A waveguide of width 4 with one bulge

x | 0 | 4 | 6 | 9 | 11 | 13 | 19
ceiling | 4 | 7 | 4 | 2 | 3 | 2 | 4
floor | 0 | 0 | 0 | 0 | 0 | 0 | 0

Two hard walls run straight between these heights, and level beyond them. Bound the eigenvalues λₙ of −∇² below the continuum.

Bounds are rounded outwards (lower ones down, upper ones up). Gaps and percentages come from the printed numbers.

The continuum's edge is π²/16 = 0.6168503. A cross-section of width w costs at least V = π²/w², so the lowest level of −f″ + Vf is a lower bound. Trial states f(x) times the local transverse ground state instead see W = V + (π²(a² + ab + b²)/3 + (a − b)²/4)/w², where a and b are the floor's and ceiling's slopes. So every level of −f″ + Wf is an upper bound (Born–Huang).

x | w | a, b | Ww²
0 to 4 | 4 to 7 | 0, 3/4 | 19π²/16 + 9/64 = 11.86
4 to 6 | 7 to 4 | 0, −3/2 | 7π²/4 + 9/16 = 17.83
6 to 9 | 4 to 2 | 0, −2/3 | 31π²/27 + 1/9 = 11.44
9 to 11 | 2 to 3 | 0, 1/2 | 13π²/12 + 1/16 = 10.75
11 to 13 | 3 to 2 | 0, −1/2 | 13π²/12 + 1/16 = 10.75
13 to 19 | 2 to 4 | 0, 1/3 | 28π²/27 + 1/36 = 10.26

At the energy edge − κ², the solution that decays on the left starts with f′/f = κ. By Sturm, a level lies lower exactly if f has a node or ends with f′/f < −κ. In unit steps, integrate with each step's least V at κ = 0.49, and with its largest W at κ = 0.14. The integration carries unrounded values.

to x | w there | least V | f′/f | largest W | f′/f
1 | 19/4 | 0.437 | 0.371 | 0.741 | 0.245
2 | 11/2 | 0.326 | 0.232 | 0.526 | 0.137
3 | 25/4 | 0.253 | 0.083 | 0.392 | −0.073
4 | 7 | 0.201 | −0.095 | 0.304 | −0.434
5 | 11/2 | 0.201 | −0.313 | 0.590 | −0.781
6 | 4 | 0.326 | −0.535 | 1.115 | −1.024
7 | 10/3 | 0.617 | −0.621 | 1.030 | −6.3
8 | 8/3 | 0.888 | −0.390 | 1.609 | node
9 | 2 | 1.388 | 0.537 | 2.861 | –
10 | 5/2 | 1.579 | 1.016 | 2.689 | –
11 | 3 | 1.097 | 0.877 | 1.721 | –
12 | 5/2 | 1.097 | 0.854 | 1.721 | –
13 | 2 | 1.579 | 1.066 | 2.689 | –
14 | 7/3 | 1.813 | 1.186 | 2.566 | –
15 | 8/3 | 1.388 | 1.028 | 1.885 | –
16 | 3 | 1.097 | 0.879 | 1.443 | –
17 | 10/3 | 0.888 | 0.751 | 1.140 | –
18 | 11/3 | 0.734 | 0.640 | 0.924 | –
19 | 4 | 0.617 | 0.542 | 0.763 | –

The first ends above −0.49 with no node, so no level is below 0.3767. The second has a node, so λ₁ ≤ 0.5973. These and finer steps give these levels, where with V only the first is a bound:

step | levels with V | with W
1 | 0.3796 | 0.5951
1/4 | 0.4125 | 0.5406
1/32 | 0.4238 | 0.5261

Cutting off a lead 1.5 widths down with a Robin wall of coefficient κ leaves a tail that costs at least its threshold minus κ². So λₙ is at least the smaller of that and the cut region's n-th level, which finite elements bound by Lehmann–Goerisch. The same functions, with tails that decay at the rate κ, give upper bounds. Binding is the edge minus the upper bound.

n | κ | lower | upper | binding/edge | gap/binding
1 | 0.3661 | 0.482732 | 0.482733 | 21.7% | 0.00075%

Neumann cuts at x = 0 and 19 leave level 2 at or above 0.8501, so exactly one level lies below the edge. Of the binding energy of λ₁, in steps of 1/32, V gives 144%, and W gives 68%.